Young-diagram inequalities for an SU(3) branched chain with five sites and two pendant sites per cell

For each n ∈ ℤ, the sites aₙ, bₙ, cₙ, dₙ and fₙ have three states (colours), P swaps two sites, and

H = Σₙ [P(aₙ, bₙ) + P(bₙ, cₙ) + P(bₙ, fₙ) + P(fₙ, bₙ₊₁) + P(cₙ, dₙ)].

Bound the ground-state energy per cell, e, in exact rationals.

Bounds and percentage ranges are rounded outwards (lower ends down, upper ends up), but values after ≈ are rounded to the nearest. The gap and percentages come from the printed bounds.

Averaged over n, let x = ⟨P(aₙ, bₙ)⟩, y = ⟨P(bₙ, cₙ)⟩, z = ⟨P(bₙ, fₙ) + P(fₙ, bₙ₊₁)⟩/2 and u = ⟨P(cₙ, dₙ)⟩, so that e = x + y + 2z + u. A block here is two groups of sites, with one coupling inside each and one between them. The sum P(A) of all swaps in a group equals Σ(column − row) over the boxes of its Young diagram, which has at most three rows and is written by row lengths. The swaps across are P(A; B) = P(A ∪ B) − P(A) − P(B), and α⊗β → γ gives the diagrams of A, B and A ∪ B. A block's lowest level, averaged over its images under the lattice's symmetries, is a linear inequality on the means, and a linear program combines these.

Single bonds give x ≥ −1, y ≥ −1, z ≥ −1 and u ≥ −1, so e ≥ −1 − 1 − 2 − 1 = −5. Such blocks of three gain nothing in x, y, z and u alone.

Blocks of four sites:
- P(f₁, a₂, c₂; b₂) is least for [21]⊗[1] → [211], at −2 − 0 = −2, so x + y + z ≥ −2 (the last optimum had −3).
- P(f₁, a₂, f₂; b₂) is least for [21]⊗[1] → [211], at −2 − 0 = −2, so x + 2z ≥ −2 (was −3).
- P(f₁, c₂, f₂; b₂) is least for [21]⊗[1] → [211], at −2 − 0 = −2, so y + 2z ≥ −2 (was −3).
Then e = (2/3)(x + y + z) + (1/3)(x + 2z) + (1/3)(y + 2z) + u ≥ −4/3 − 2/3 − 2/3 − 1 = −11/3 ≈ −3.6667. An optimal point is x = −2/3, y = −2/3, z = −2/3, u = −1.

Blocks of five sites:
- P(f₁, a₂, c₂, f₂; b₂) is least for [22]⊗[1] → [221], at −2 − 0 = −2, tied with [31]⊗[1] → [311], so x + y + 2z ≥ −2 (was −8/3).
Then e = (x + y + 2z) + u ≥ −2 − 1 = −3. An optimal point is x = −1, y = −1, z = 0, u = −1. Such blocks of six gain nothing in x, y, z and u alone.

All two-group blocks of up to six among seven consecutive sites (ordered a₁, b₁, c₁, d₁, f₁, a₂, …), with 23 unknowns, stay at −3.

From above, take products of antisymmetrized blocks. A swap is −1 inside one, and between blocks its mean is the chance of equal colours. Periods of 1 and 2 cells were searched.
- Single sites, repeated every cell: give colour 1 to a₁, c₁, f₁ and colour 2 to b₁, d₁. Then x = 0, y = 0, z = 0 and u = 0, so e ≤ 0.
- Pairs, repeated every cell: antisymmetrize a₁b₁ in colours {1, 2} and c₁d₁ in colours {1, 3}; give colour 3 to f₁. Then x = −1, y = 1/4, z = 0 and u = −1, so e ≤ −7/4 = −1.75.
- Up to three sites, repeated every cell: antisymmetrize c₁d₁ in colours {1, 2} and f₁a₂b₂ in a singlet. Then x = −1, y = 1/3, z = (−1 + 1/3)/2 = −1/3 and u = −1, so e ≤ −7/3 ≈ −2.3333.

Numerically, weighted clusters of 9 sites certify e ≥ −2.915 (0.1 s for the best cluster tried), and a matrix-product state of bond dimension 32 certifies e ≤ −2.815 (1 s). The gap between the rational bounds −3 and −7/3 is 0.667, about 15% of the best upper bound's depth below the infinite-temperature energy of 5/3. By the numerical bounds, the rational lower bound's own error is 12 to 28% of that gap.

The matrix-product state has x = −0.821, y = −0.174, z = −0.437 and u = −0.946 (uncertified).